Glauber dynamics of the Ising model with mixed couplings on the martini lattice

Every site of the martini lattice, a honeycomb with every second site replaced by a triangle (each triangle site has 2 triangle bonds and 1 linking bond; each lone site has 3 linking bonds) has a spin + or −. A configuration's weight has a factor 1/2 per triangle bond with equal spins and 5/2 per linking bond with equal spins. At rate 1 each site is redrawn given the rest. Bound the generator's least nonzero decay rate Δ, for all large periodic systems whose sides are multiples of 6 cells.

All bounds and ranges are rounded outwards (lower limits down, upper ones up). The percentage width comes from the printed bounds.

Dobrushin's bound. A one-site difference between two coupled copies heals at rate 1. It spreads to a neighbour no faster than its influence, the total variation by which it changes that neighbour's law. So Δ ≥ 1 − Σ influence. Throughout, outside neighbours are treated as independent, even if shared or adjacent, which only adds cases. A site's law, as one neighbour (the partner) changes, with one row for each value of its odds:
other neighbours | odds +:− without the partner | P(+) if the partner is +, − | influence
triangle site, triangle bond:
triangle +, linking + | 5:4 | 5/13, 5/7 | 30/91
triangle +, linking − | 1:5 | 1/11, 2/7 | 15/77
triangle −, linking + | 5:1 | 5/7, 10/11 | 15/77
triangle −, linking − | 4:5 | 2/7, 8/13 | 30/91
triangle site, linking bond:
triangle ++ | 1:4 | 5/13, 1/11 | 42/143
triangle +− | 1:1 | 5/7, 2/7 | 3/7
triangle −− | 4:1 | 10/11, 8/13 | 42/143
lone site, linking bond:
linking ++ | 25:4 | 125/133, 5/7 | 30/133
linking +− | 1:1 | 5/7, 2/7 | 3/7
linking −− | 4:25 | 2/7, 8/133 | 30/133
Here weighting triangle and lone sites 6:7 multiplies each term by the neighbour's weight over the site's, and 1 − max(2·30/91 + (7/6)·3/7, (18/7)·3/7) is about −0.16, so it fails.

Pairs. Minus the generator is a sum H of projectors hₓ = 1 − (conditional average over site x), which commute unless adjacent, so H² ≥ H + Σ{h,h′} over bonds. Also {h,h′} ≥ −c(th + h′/t) for any t > 0, with c the two sites' maximal correlation given the rest. The largest distinct values:
bond | their odds without each other | joint weights | c²
triangle | 5:4, 5:4 | [[25,40], [40,16]] | 1200²/(65·56·65·56) = 900/8281
linking | 1:1, 1:1 | [[5,2], [2,5]] | 21²/(7·7·7·7) = 9/49
So the largest c on each bond equals the largest influence, and this gains nothing on Dobrushin.

The coefficient of h may depend on the other sites, which h leaves alone. An exact check shows {h,h′} + ah + a′h′ ≥ 0 with these a, listed by the site's odds without its partner, for partner +, −:
triangle site, triangle bond: 5:4 → 0.33, 0.33; 1:5 → 0.325, 0.179; 5:1 → 0.179, 0.325; 4:5 → 0.33, 0.33
lone site, linking bond: 25:4 → 0.326, 0.194; 1:1 → 0.392, 0.392; 4:25 → 0.194, 0.326
triangle site, linking bond: 1:4 → 0.318, 0.328; 1:1 → 0.469, 0.469; 4:1 → 0.328, 0.318
Over its bonds, a site's a add up, for example, to 2·0.33 + 0.318 = 0.978 amid triangle ++, linking + (triangle); 0.33 + 0.179 + 0.469 = 0.978 amid triangle +−, linking + (triangle); 2·0.325 + 0.328 = 0.978 amid triangle ++, linking − (triangle); 0.179 + 0.33 + 0.469 = 0.978 amid triangle +−, linking − (triangle); 2·0.33 + 0.318 = 0.978 amid triangle −−, linking − (triangle); 0.194 + 2·0.392 = 0.978 amid linking ++− (lone); 2·0.392 + 0.194 = 0.978 amid linking +−− (lone). The largest possible sum is 0.978, so Δ ≥ 0.022.

Clusters. A semidefinite program shares the products in H² among the bonds and the connected sets of k sites, so that each set's Σb{h,h′} + Σah is ≥ 0 for every boundary. Then Δ ≥ 1 − Σa, summed over the sets that contain a site.
k | shapes | boundary cases | Δ ≥ (each a constant) | Δ ≥ (each a depends on the neighbours) | unknowns in the latter | seconds
2 | 2 | 19 | fails (≈ −0.14) | 0.0231 | 20 | 0.03
3 | 3 | 59 | 0.197 | 0.239 | 66 | 0.09
4 | 4 | 107 | 0.215 | 0.244 | 110 | 0.7
5 | 5 | 241 | 0.234 | 0.250 | 190 | 9
Without the positive products of non-neighbours, k = 5 gives 0.228.

Upper bound. Δ ≤ ⟨H²⟩/⟨H⟩ for any test function. Take Σεₓuₓ, with u = 1, −1 on +, − and ε having phases in multiples of π/3 whose differences have mean cosine −1/2 on triangle bonds and 1 on linking bonds (averaging over the pattern's symmetric images gives every such bond that mean), of size 2:3 on triangle and lone sites. With dₓ = hₓuₓ, the ratio is 1 + 2Σ_bonds Re(ε*ε′)⟨dd′⟩/Σ_sites |ε|²⟨d²⟩. Each average lies between its extremes over all boundary conditions of a surrounding patch:
patch | ⟨d²⟩ triangle | ⟨d²⟩ lone | ⟨dd′⟩ triangle | ⟨dd′⟩ linking | Δ ≤
6 sites (0.02 s) | 0.644 to 0.763 | 0.485 to 0.66 | 0.168 to 0.21 | −0.256 to −0.178 | 0.442
10 sites (0.03 s) | 0.678 to 0.743 | 0.564 to 0.596 | 0.173 to 0.195 | −0.234 to −0.202 | 0.346
14 sites (0.05 s) | 0.698 to 0.728 | 0.572 to 0.595 | 0.174 to 0.189 | −0.227 to −0.212 | 0.311
20 sites (0.6 s) | 0.709 to 0.723 | 0.579 to 0.592 | 0.177 to 0.183 | −0.225 to −0.216 | 0.294
Per cell, the last is 1 + (−12·0.177 − 36·0.216)/(12·0.723 + 9·0.592). So 0.250 ≤ Δ ≤ 0.294, a width of 15% of the upper bound.